An image state outside a dielectric in a pressing field

The image charge is 0.5, and its plane lies β = 3 behind the wall, so v = 0.125/(z + 3). In atomic units H = −½ d²/dz² + V on the continuum z > 0, with a hard wall at 0 and V = −v + 0.0005z. Enclose E, the third level.

Bounds are rounded outwards (lower ones down, upper ones up), and coefficients so as to lower each tangent and raise the parabola. Gaps and percentages come from the printed numbers.

Near 0, v ≈ 1/24 − (1/72)z, and far out v ≈ 0.125/z − 0.375/z². Since V ≥ −0.125/z, the Coulomb level with two nodes, n = 3, gives E ≥ −0.125²/(2·3²) = −1/1152. V is convex in 1/z, so it lies above its tangent at z = 23, 0.02244 − 0.3624/z. Hence E ≥ 0.02244 − 0.3624²/(2·3²) ≥ 0.01514. V is concave in z², so it lies below the parabola 0.00468 + 0.000007813z² that touches at z = 37. Its frequency is ω = √0.000015626, so E ≤ 0.00468 + 5.5ω ≤ 0.02643.

Some values, each from the unrounded v:
z | z·v | V | tangent | parabola
1 | 0.0313 | −0.0308 | −0.340 | 0.00469
3 | 0.0625 | −0.0193 | −0.0984 | 0.00475
9 | 0.0938 | −0.00592 | −0.0178 | 0.00531
20 | 0.109 | 0.00457 | 0.00432 | 0.00781
30 | 0.114 | 0.0112 | 0.0104 | 0.0117
50 | 0.118 | 0.0226 | 0.0152 | 0.0242
90 | 0.121 | 0.0437 | 0.0184 | 0.0680
200 | 0.123 | 0.0994 | 0.0206 | 0.317

Temple's E ≥ ⟨H⟩ − variance/(ρ − ⟨H⟩) needs a floor ρ under all but three levels. The tangent at z = 30, with n = 4, gives 0.02965 − 0.5534²/(2·4²) ≥ 0.02007, which is below E. Counting nodes in a staircase below V gives ρ = 0.02967.

Lehmann's and Ritz's bounds from z (1 + αz)exp(−αz), with a geometric sequence of α chosen afresh in each row. The moments (uncertified) are Ritz's, and the variance is that of the mixture with the highest Temple bound. Gaps are relative to the last ⟨v⟩.
functions | first α | ratio | ⟨z⟩ | ⟨v⟩ | variance | lower | upper | gap/⟨v⟩ | seconds, given the α
3 | 0.11 | 1.2 | 38.6 | 0.00503 | 3.5e-5 | 0.0178 | 0.0247 | 1.5 | 0.03
4 | 0.08 | 1.2 | 38.3 | 0.00477 | 2.1e-5 | 0.0204 | 0.0241 | 0.79 | 0.02
5 | 0.1 | 1.2 | 35.1 | 0.00476 | 6.4e-6 | 0.02237 | 0.02320 | 0.18 | 0.04
7 | 0.09 | 1.2 | 34.4 | 0.00473 | 1.4e-6 | 0.02287 | 0.02302 | 0.032 | 0.05
10 | 0.1 | 1.2 | 34.5 | 0.00469 | 1.5e-7 | 0.0229897 | 0.0229969 | 0.0015 | 0.04
14 | 0.09 | 1.2 | 34.4 | 0.00470 | 4.0e-9 | 0.02299414 | 0.02299470 | 1.2e-4 | 0.05
19 | 0.05 | 1.2 | 34.4 | 0.00470 | 2.8e-10 | 0.022994609 | 0.022994649 | 8.5e-6 | 0.06

So 0.022994609 ≤ E ≤ 0.022994649. Half of the variance comes from z < 5.8 with three functions, and from z < 57 with 19. Relative to ⟨v⟩, the earlier lower bounds fall short of the best upper one by 508% (Coulomb) and 167% (tangent).

Varying the pressing field:
the pressing field | tangent | parabola | lower | upper
0.000175 | 0.00641 | 0.012424 | 0.0102088 | 0.0102091
0.00035 | 0.01143 | 0.02051 | 0.0175609 | 0.0175613
0.0005 | 0.01514 | 0.02643 | 0.0229946 | 0.0229947
0.0007 | 0.01964 | 0.03352 | 0.0295182 | 0.0295190
0.0014 | 0.03304 | 0.05439 | 0.0488458 | 0.0488476